Inner projections for two particles on a sphere around a magnetic monopole, with dipolar repulsion

Two charged particles on a sphere that is pierced evenly by three flux quanta have H = ½(π₁² + π₂²) + V, with V = 5/r³ along the chord r, for unit radius. The π are kinetic momenta, every Landau level is kept, and there is no Zeeman term. E is the lowest level with total angular momentum 0, whose states are spatially antisymmetric.

Bounds are rounded outwards (lower ones down, upper ones up). Gaps come from the printed numbers.

Write the state as f(r) times the free state in the lowest Landau level. On f, H = 3/2 + K + V, and means ⟨…⟩ have the weight r⁷ on [0, 2]. Here Krᵏ = ¼k(k + 8) rᵏ − k(k + 6) rᵏ⁻², so Kr = −7/r + (9/4)r and Kr² = −16 + 5r². Its levels are 0, 5, 12, … ⟨Krᵏ⟩ = 0 and ⟨r⟩ = 16/9 give ⟨r⁻¹⟩ = 4/7, ⟨r²⟩ = 16/5, ⟨r³⟩ = 64/11, ⟨r⁴⟩ = 32/3, ⟨r⁵⟩ = 256/13, ⟨r⁶⟩ = 256/7 and ⟨r⁷⟩ = 1024/15.

Schwarz's inequality gives V ≥ |g⟩⟨g|/⟨g²/V⟩ for any g. Choosing g = (K − ε)f makes this weaker repulsion solvable: it lifts as many of K's levels above ε as the quadratic form G = ⟨fg⟩ + ⟨g²/V⟩ has negative directions. Try f = 1, with Kf = 0 and 1/V = r³/5:
⟨r³f²⟩ = ⟨r³⟩ = 64/11.
So G = (64/55)ε² − ε, negative from 0 to 0.859. Hence E − 3/2 ≥ 0.859.

At ε = 0.95, one level must be lifted:
f = 1 − 34r + 4.7r²
g = 238/r − 76.15 − 44.2r + 19.035r²
⟨fg⟩ ≈ ⟨238/r − 8168.15 + 3663.5r + 1163.93r² − 854.93r³ + 89.4645r⁴⟩ ≈ −1814.54
⟨g²/V⟩ ≈ ⟨11328.8r − 7249.48r² − 3048.076r³ + 3158.464r⁴ − 189.0781r⁵ − 336.5388r⁶ + 72.46625r⁷⟩ ≈ 1813.72.
G ≈ −0.82 < 0, so E − 3/2 ≥ 0.95. Bazley's projection on 1, 2, 4, 8 and 16 of K's eigenfunctions gives 0.859, 0.938, 0.95003, 0.9505460 and 0.950551089.

Building f from the first n of 1, r, r², …, with Rayleigh–Ritz in the same, encloses E − 3/2. Gaps are relative to V's shift of this level, about 0.951.
n | lower | upper | gap | time
2 | 0.9476 | 0.9515 | 0.41% | 8 ms
3 | 0.95041 | 0.95059 | 0.019% | 10 ms
4 | 0.9505463 | 0.9505517 | 0.00057% | 10 ms
6 | 0.95055081 | 0.95055127 | 4.8×10⁻⁵% | 20 ms
8 | 0.950551048 | 0.950551106 | 6.1×10⁻⁶% | 30 ms
So, with Bazley's lower bound, 2.450551089 ≤ E ≤ 2.450551106.